An electron and a repulsive charge in a hard sphere with a tetrahedral field

In atomic units and without spin, H = ½p² + 1/r + 20(x²z − y²z) in the continuum ball r < 1, with ψ = 0 at its wall. Enclose E, the lowest level with L_z ≡ 0 mod 2 and odd parity in y. Levels are counted within that sector.

Bounds are rounded outwards (lower ones and floors down, upper ones up). Gaps come from the printed numbers.

Split off U = 20(x²z − y²z), which is at least −7.7 in the ball. The rest separates, and local energies bound its first levels:
level | orbital (m) | at least | with U = −7.7
1 | 3d (2) | 18.23 | 10.53
2 | 4f (2) | 25.92 | 18.22
3 | 5g (2) | 34.91 | 27.21

Try f = r²(1 − r)Y(2, 2), where Y(ℓ, m) are normalized spherical harmonics with Condon–Shortley signs, taken real and going as sin mφ.
  (x²z − y²z)Y(2, 2) = r³[(2√231/231)Y(5, 4)], and ⟨r³⟩ = 21/55.
With ⟨½p²⟩ = 18 and ⟨1/r⟩ = 3/2, E ≤ 18 + 1.5 ≤ 19.50, and the variance is 127.4. Temple's bound E ≥ ⟨H⟩ − variance/(ρ − ⟨H⟩) needs a floor ρ under level 2 but above ⟨H⟩, and 18.22 is too low.

To raise it, replace U by sU − 7.7(1 − s), so that every level rises with s. A floor ρ for one level then stays valid at larger s. There, each negative root of (H − ρ)v = μ(H − ρ)²v in a basis gives a floor ρ + 1/μ for one of the levels below (Lehmann). With 308 polynomials, and each s chosen beforehand from their Ritz values:
s | floor used | new floors, from level 1 | seconds, given the matrices
1 | 27.21 for level 3 | 18.20, 25.82 | 0.03
With ρ = 25.82 as the floor for level 2, the single function f gives about 19.500 − 127.4/6.32, so E ≥ −1. Four orthogonal functions, each normalized, do better:
function | row of H | row of H² | coefficient
r²(1 − r)Y(2, 2) | 19.5000, 6.1518, 1.1308, 0 | 507.679, 798.755, 91.878, 41.622 | 100
r²(1 − r)(r − 7/10)Y(2, 2) | 6.1518, 50.0238, 0.9207, 0.7748 | 798.755, 4147.715, 134.016, 187.633 | −22
r⁵(1 − r)Y(5, 4) | 1.1308, 0.9207, 53.7500, 24.5934 | 91.878, 134.016, 4600.385, 8232.071 | −3
r⁵(1 − r)(r − 13/16)Y(5, 4) | 0, 0.7748, 24.5934, 116.7115 | 41.622, 187.633, 8232.071, 29073.580 | 1
That mixture has ⟨H⟩ ≈ 192005.4615/10494 ≈ 18.2967, ⟨H²⟩ ≈ 3553478.539/10494 ≈ 338.620 and variance 3.85, so 17.78 ≤ E ≤ 18.30.

Lehmann's lower bound is Temple's for the best mixture. Here it and Ritz's upper bound use polynomials in r, x, y and z that vanish at the wall, and Δ ≈ 7.62 is the distance to level 2.
degree | functions | Lehmann from 18.22 | Lehmann from 25.82 | Ritz | gap/Δ | seconds, given the matrices
3 | 1 | no bound | −1 | 20 | 2.8 | 0.003
4 | 3 | no bound | 17.71 | 18.31 | 0.079 | 0.004
5 | 7 | no bound | 17.97 | 18.25 | 0.037 | 0.005
6 | 13 | −100 | 18.136 | 18.211 | 0.0098 | 0.006
7 | 22 | 17.38 | 18.2002 | 18.2022 | 2.6e-4 | 0.006
9 | 50 | 18.126 | 18.20188 | 18.20206 | 2.4e-5 | 0.008
11 | 95 | 18.20186 | 18.20204970 | 18.20205015 | 5.9e-8 | 0.01

The best function has ⟨x²z − y²z⟩ ≈ −0.00330 (f has 0), and its largest weights are 0.99878 on Y(2, 2), 0.00121 on Y(5, 4), 1.6e-6 on Y(4, 2), 7.2e-7 on Y(6, 6) and 4.4e-7 on Y(8, 6) (uncertified).

Scaling the applied field:
factor | steps in s | level 2's floor before | after | lower | upper
0.1 | 0 | 25.15 | 25.15 | 18.2346 | 18.2347
0.3 | 1 | 23.61 | 25.91 | 18.2319 | 18.2320
0.7 | 1 | 20.53 | 25.87 | 18.2188 | 18.2189
1 | 1 | 18.22 | 25.82 | 18.2020 | 18.2021
1.3 | 2 | 15.91 | 25.75 | 18.1792 | 18.1793